Quantum Max Cut on a graph with 7 vertices and 14 edges

On 7 qubits, hᵢⱼ = (1 − SWAPᵢⱼ)/2 projects on a singlet. Bound the top eigenvalue λ of Σ hᵢⱼ over the 14 edges 1–2, 1–4, 1–5, 2–3, 2–5, 2–7, 3–4, 3–5, 3–6, 4–5, 4–7, 5–6, 5–7, 6–7.

Bounds are rounded outwards (lower ones down, upper ones up). Percentages come from the printed bounds, and the share of λ that the matching achieves is rounded down.

Any state's score bounds λ from below. A maximum cut, {1,3,5,7} | {2,4,6}, misses 1–5, 3–5, 5–7, and scores 11/2 as a product state. Singlets on the matching 1–5, 2–7, 3–6 leave 1/4 on the other edges, and score 3 + 11/4 = 5.75.

From above, a star of d edges has Σh ≤ (d+1)/2, so the positive parts of 2⟨h⟩ − 1 form a fractional matching. Its dual, yᵢ + yⱼ ≥ 1 with y = 1/2 on every vertex, gives λ ≤ (14 + 3.5)/2 = 8.75.

Squares of Hermitian operators are nonnegative, and expand by h² = h and {hᵢⱼ, hᵢₖ} = (hᵢⱼ + hᵢₖ − hⱼₖ)/2. Images are under the 8 symmetries generated by (3 7) and (1 6)(2 3)(4 7).
  (2 − (h₁₂ + h₁₄ + h₁₅))² = 4 − 2(h₁₂ + h₁₄ + h₁₅) − 0.5(h₂₄ + h₂₅ + h₄₅), weight 1, 2 images
  (5 − 3h₁₂ − 2(h₂₃ + h₂₅ + h₂₇))² = 25 − 12h₁₂ − 9(h₂₃ + h₂₅ + h₂₇) − 3(h₁₃ + h₁₅ + h₁₇) − 2(h₃₅ + h₃₇ + h₅₇), weight 2, 4 images
  (9 − 5h₁₂ − 4(h₂₃ + h₂₇) − 3h₂₅)² = 81 − 37.5h₁₂ − 32(h₂₃ + h₂₇) − 25.5h₂₅ − 10(h₁₃ + h₁₇) − 7.5h₁₅ − 6(h₃₅ + h₅₇) − 8h₃₇, weight 1, 4 images
  (3 − 2(h₁₂ + h₁₅ + h₂₅))² = 9 − 6(h₁₂ + h₁₅ + h₂₅), weight 6, 4 images
The weighted sum is ≥ 0, with constant 2×4 + 4×2×25 + 4×81 + 4×6×9 = 748. Dropping non-edges, each coefficient of −h should reach 100:
  1–2, 1–4, 3–6, 6–7: 2 + 2×12 + 37.5 + 6×6 = 99.5, short by 0.5 each
  1–5, 5–6: 2 + 2×2×3 + 2×7.5 + 2×6×6 = 101
  2–3, 2–7, 3–4, 4–7: 2×2×9 + 2×32 = 100
  2–5, 3–5, 4–5, 5–7: 0.5 + 2×9 + 2×2×2 + 25.5 + 2×6 + 6×6 = 100
Since h ≤ 1, λ ≤ (748 + 2)/100 = 7.5.

Diagonalization certifies 7.07066 ≤ λ ≤ 7.07067. Measured from the lower end, the stars are 24% off and these squares 6.1%. At level k of a hierarchy, a semidefinite program finds the best sum of squares of degree-k polynomials in Paulis or swaps:
  Pauli level 1 (7 moments): λ ≤ 9.9636, 41% off
  swap level 1 (30 moments): λ ≤ 7.1612, 1.3% off
  Pauli level 2 (30 moments): λ ≤ 7.1475, 1.1% off
  swap level 2 (50 moments, 0.2 s): λ ≤ 7.07067, <0.001% off

Uncertified ⟨h⟩ at swap level 1 (in brackets, the top eigenstate), for one edge of each symmetry class: 0.61 (0.51) on 1–2, 0.48 (0.55) on 1–5, 0.64 (0.63) on 2–3, 0.30 (0.35) on 2–5. The relaxation puts 7.675 on the 21 pairs within {1…7}, where a total spin ≥ 1/2 allows (7 − 1)(7 + 3)/8 = 7.5. That constraint alone gives 7.0817, closing 88% of the gap.

Total spin 7/2 scores 0. For each lower total spin S, the top eigenvalue, and its bound from swap level 1 with ⟨hS²⟩ = S(S+1)⟨h⟩ imposed:
  S = 5/2, irrep [6,1], dimension 7 − 1 = 6: 3.5; bound 3.501
  S = 3/2, irrep [5,2], dimension 21 − 7 = 14: x/2 ≈ 5.781, where x² − 19x + 86 = 0; bound 5.781
  S = 1/2, irrep [4,3], dimension 35 − 21 = 14: x/2 ≈ 7.071, where x³ − 34x² + 377x − 1360 = 0; bound 7.073
Only S = 1/2 has a bound reaching λ.

By the printed squares alone, the matching achieves 5.75/7.5 ≥ 76.6% of λ.